Two-sided bounds on the π ionization energies of 1H-1,2,3-triazole

1H-1,2,3-Triazole, C₂H₃N₃, is the planar ring NH–N–N–CH–CH, numbered 1 to 5 in that order. The ring atoms lie on a circle in the yz plane, with z pointing from its centre to N1 and numbers increasing from +z towards +y, and outside bonds are radial. It has N1–N2 = 1.34, N2–N3 = 1.29, N3–C4 = 1.36, C4–C5 = 1.38, C5–N1 = 1.35, N–H = 1.01 and C–H = 1.09 Å. Ĥ is the Coulomb Hamiltonian of 6 π electrons (30 more are frozen) in 5 orbitals: π₁² π₂² π₃² of Hartree–Fock (RHF) in cc-pVDZ, and the 2 virtual π combinations closest to the STO-3G space. Its rounded integrals define a finite-basis problem, not the continuum one. Energies are in eV, with totals counted from E(RHF) = −240.786 Eh. The Fock levels are π₁ −17.43 (38% on N1), π₂ −11.49 (41% on N3), π₃ −9.70 (36% on C4), π₄ 6.21 (37% on N2) and π₅ 8.66 (45% on C4). Percentages are uncertified weights of orbitals on atoms and, below, of vectors in excitations i → a of the RHF determinant (only the largest are listed).

ψ is the lowest of 50 ¹A′ states (in Cs). Bound the vertical ionization energies I₁ ≤ I₂ ≤ …, counted within each symmetry, to ²A″ states of C₂H₃N₃⁺ in the same orbitals, with trial spaces of up to n + 1 holes and n particles (1h, 2h1p, …) and sharp floors under higher levels. Bounds are rounded outwards. Widths are taken from the printed bounds; other table entries, intermediate steps and diagnostics use unrounded values.

As exceptions, the intervals for I + ε and comparisons between bounds come from the printed numbers. In the tables, the Ritz value θ₁ is an upper bound, and so is rounded up.

A converged Temple bound fixes ψ's energy at −1.5411. Counted from there, Ritz values θ_j are upper bounds on I_j. Let W be the Gram matrix of their residuals, with W₁₁ = σ₁². Let β_m be level m + 1, rounded down after an untimed diagonalization and proved by a Cholesky factorization, so that I_(m+1) ≥ β_m. If θ_m < β_m, the eigenvalues of the m×m matrix θ_j δ_jk − W_jk/√((β_m − θ_j)(β_m − θ_k)) are lower bounds on I₁ to I_m (Lehmann; Temple for m = 1).

²A″ has 75 states, beginning with 90% π₃ hole, 86% π₂ hole, 53% π₁ hole and 44% π₃² → π₄, and β₁ = 10.89, β₂ = 14.68 and β₃ = 17.98. The bare π₃ hole has θ = 9.702 + 1.541, and 30% of its variance is from 2h1p terms; its largest part is 19% π₂² π₃ → π₄². At 3h2p, θ₁ = 9.652, θ₂ = 10.992, W₁₁ = 2.346, W₂₂ = 3.428 and |W₁₂| = 0.08873. Temple gives I₁ ≥ 9.652 − 2.346/(10.89 − 9.652) ≈ 7.75. For m = 2 the diagonal is 9.652 − 2.346/5.028 = 9.19 and 10.992 − 3.428/3.688 = 10.06, and the coupling 0.08873/√(5.028×3.688) = 0.0206, so I₁ ≥ 9.18 and I₂ ≥ 10.06.
space | size | ms | θ₁ | σ₁ | I₁ ≥ (m = 1) | I₁ ≥ (m = 2) | I₁ ≥ (m = 3) | I₂ without β₁ | I₃ without β₂
1h | 3 | 1 | 11.25 | 5.58 | – | −9.94 | – | [2.27, 13.03] | ≤ 18.98
2h1p | 21 | 1 | 10.60 | 4.91 | −71.90 | 2.15 | 2.59 | [7.21, 12.05] | [8.00, 16.14]
3h2p | 54 | 1 | 9.66 | 1.53 | 7.75 | 9.18 | 9.36 | [10.48, 11.00] | [13.49, 14.81]
4h3p | 72 | 2 | 9.598 | 0.757 | 9.154 | 9.484 | 9.528 | [10.77, 10.92] | [14.32, 14.72]
At 2h1p, m = 3 is 10 times as tight as Temple.

The best bounds, including those from β, compare with Koopmans' theorem (ε is the Fock level, as rounded) as follows, for the distinct tabulated levels enclosed to within 2 eV:
state | largest part | I | width/I | Koopmans' −ε | I + ε
1 ²A″ | 90% π₃ hole | [9.528, 9.598] | 0.73% | 9.70 | [−0.172, −0.102]
2 ²A″ | 86% π₂ hole | [10.89, 10.92] | 0.28% | 11.49 | [−0.60, −0.57]
3 ²A″ | 53% π₁ hole | [14.68, 14.72] | 0.27% | 17.43 | [−2.75, −2.71]